Onsager's lower bound for Au¹⁵⁺

The gold ion Au¹⁵⁺ has 64 electrons and a fixed nucleus, with H = Σᵢ(−½∇ᵢ² − 79/rᵢ) + W (continuum, nonrelativistic, atomic units), where W sums 1/rᵢⱼ over 2016 pairs. Bound its lowest energy E by replacing W with a one-electron potential.

Bounds are rounded outwards (lower ones down, upper ones up). Gaps and percentages come from the printed numbers.

The Hartree–Fock determinant [Kr] 4d¹⁰ 4f¹⁴ 5s² 5p² ³P gives E ≤ −17791. Its repulsion, 6061, is a spherical Hartree energy of 6389 less X = 328 for exchange and self-interaction. Dropping W leaves hydrogenic shells with 2, 8, 18, 32 and 4 electrons, so E ≥ −79²(2/2 + 8/8 + 18/18 + 32/32 + 4/50) ≥ −25464.

Smear each electron into a unit cloud ∝ exp(−|x − xᵢ|²/s²). By Newton's theorem two clouds repel by at most 1/rᵢⱼ, and the 64 clouds minus any screening charge σ have positive Coulomb energy, a square that we drop. If σ is a sum of Gaussians with charges q and radii a,

W ≥ Σᵢu(rᵢ) − D,  u(r) = Σq erf(r/√(a² + s²))/r − 1/(√(2π)s),  D = ΣΣqq′/√(π(a² + a′²)).

The electrons are now independent, so E is at least the sum of the 64 lowest levels of −½∇² − 79/r + u, less D. One Gaussian, with q = 51.9, a = 0.2 and s = 0.058, makes u = 51.9 erf(r/√0.043364)/r − 1/(0.058√(2π)) and D = 51.9²/(0.2√(2π)) ≤ 5372.98. Sturm counts bound the levels from below, per electron: 1s² −2847.19, 2s² −519.53, 2p⁶ −515.74, 3s² −131.49, 3p⁶ −125.54, 3d¹⁰ −112.36, 4s² −51.92, 4p⁶ −48.66, 4d¹⁰ −41.84, 4f¹⁴ −31.32, 5s² −31.31, 5p² −29.89, so E ≥ −13342.78 − 5372.98 ≥ −18716.

Mean radii run from 0.019 to 0.97, so let each electron take, at each r, the allowed s that makes u largest. Each row refits the parameters (the first four rows start from the later ones), and its gap is measured from −17791.

Gaussians in σ | total charge | allowed widths | E ≥ | gap | gap/X | seconds
1 | 51.9 | 0.058 | −18716 | 925 | 2.82 | 0.4
5 | 63.99 | 0.047 | −18404 | 613 | 1.87 | 0.5
5 | 64.2 | 0.028, 0.091 | −18206 | 415 | 1.27 | 0.6
5 | 63.97 | 0.022, 0.05, 0.12 | −18155 | 364 | 1.11 | 0.6
1 | 51.5 | all | −18542 | 751 | 2.29 | 0.3
2 | 60.9 | all | −18144 | 353 | 1.08 | 0.4
3 | 62.9 | all | −18110 | 319 | 0.973 | 1
4 | 63.2 | all | −18107 | 316 | 0.963 | 2
5 | 63.9 | all | −18106 | 315 | 0.960 | 2

Of the first row's gap, more Gaussians alone remove 34%, free widths alone 19%, and both 66%.

With the single width 0.047, (q, a) = (0.79, 0.049), (5.4, 0.06), (16.4, 0.13), (32, 0.36), (9.4, 0.69) gives D ≤ 6014.09 and, per electron, the lower bounds 1s² −2791.00, 2s² −487.06, 2p⁶ −477.37, 3s² −125.77, 3p⁶ −118.57, 3d¹⁰ −102.26, 4s² −40.53, 4p⁶ −37.18, 4d¹⁰ −30.38, 4f¹⁴ −21.06, 5s² −20.91, 5p² −19.69, so E ≥ −12389.88 − 6014.09 ≥ −18404.

The last row's (q, a) = (1.5, 0.018), (5.4, 0.049), (15.5, 0.13), (32.3, 0.35), (9.2, 0.72) gives D ≤ 6279.45 (the unrounded sum of self-energies near 49.9, 237, 737, 1189, 46.9 and cross terms near 175, 200, 156, 21.6, 680, 557, 77.7, 1513, 220, 419). At a few radii, with one term for each Gaussian and the smeared electron's self-energy last, adding the terms as rounded:

r | best s | u(r) | screened charge 79 − ru
0.01 | 0.013 | 71 + 119 + 134 + 104 + 14 − 31 = 411 | 74.9
0.03 | 0.018 | 45 + 105 + 131 + 104 + 14 − 22 = 377 | 67.7
0.1 | 0.039 | 15.0 + 52.7 + 108.9 + 100.8 + 14.3 − 10.2 = 281.5 | 50.9
0.3 | 0.091 | 5.0 + 18.0 + 51.3 + 81.7 + 13.5 − 4.4 = 165.1 | 29.5
1 | 0.35 | 1.50 + 5.40 + 15.50 + 32.16 + 8.49 − 1.14 = 61.91 | 17.1

Its lowest levels, beside those of the bare nucleus:

subshell | electrons | −79²/2n² | level ≥ | running sum
1s | 2 | −3121 | −2724.47 | −5448.94
2s | 2 | −780 | −469.81 | −6388.56
2p | 6 | −780 | −453.89 | −9111.90
3s | 2 | −347 | −120.79 | −9353.48
3p | 6 | −347 | −112.96 | −10031.24
3d | 10 | −347 | −97.99 | −11011.14
4s | 2 | −195 | −35.83 | −11082.80
4p | 6 | −195 | −32.35 | −11276.90
4d | 10 | −195 | −25.81 | −11535.00
4f | 14 | −195 | −16.87 | −11771.18
5s | 2 | −125 | −14.50 | −11800.18
5p | 2 | −125 | −13.16 | −11826.50

So E ≥ −11826.50 − 6279.45 ≥ −18106, and the gap of 315 is 1.8% of the upper bound's size and 5.2% of the repulsion. Deleting each Gaussian in turn, without refitting, costs 53, 319, 1069, 1448 and 52.

Evaluating each step in the determinant splits the gap (uncertified):

source | first row | last row
smearing | 388 | 137
square: clouds about their spherical mean | 234 | 174
square: that mean minus σ | 248 | 1
the rest: orbital relaxation, mesh and rounding | 55 | 3

The hole energy, u minus the potential of σ, stands in for exchange. Per electron:

orbital | ⟨r⟩ | s there | exchange | hole energy | ratio
1s | 0.019 | 0.015 | −27.7 | −41.9 | 1.5
2s | 0.081 | 0.033 | −11.4 | −19.8 | 1.7
2p | 0.068 | 0.030 | −11.3 | −22.0 | 1.9
3s | 0.20 | 0.064 | −5.74 | −10.5 | 1.8
3p | 0.19 | 0.062 | −5.60 | −11.0 | 2.0
3d | 0.17 | 0.056 | −5.44 | −11.5 | 2.1
4s | 0.45 | 0.13 | −3.02 | −5.44 | 1.8
4p | 0.45 | 0.13 | −2.85 | −5.45 | 1.9
4d | 0.46 | 0.13 | −2.57 | −5.32 | 2.1
4f | 0.47 | 0.13 | −2.12 | −4.97 | 2.3
5s | 0.93 | 0.32 | −0.884 | −2.28 | 2.6
5p | 0.97 | 0.33 | −0.881 | −2.17 | 2.5

Summed over the determinant's electrons, hole energies overshoot exchange by 28, 81, 103, 88 and 5.4 in shells n = 1, 2, 3, 4 and 5. The gap is 25 times the 5p orbital's binding energy, 12.4, far too coarse for ionization energies.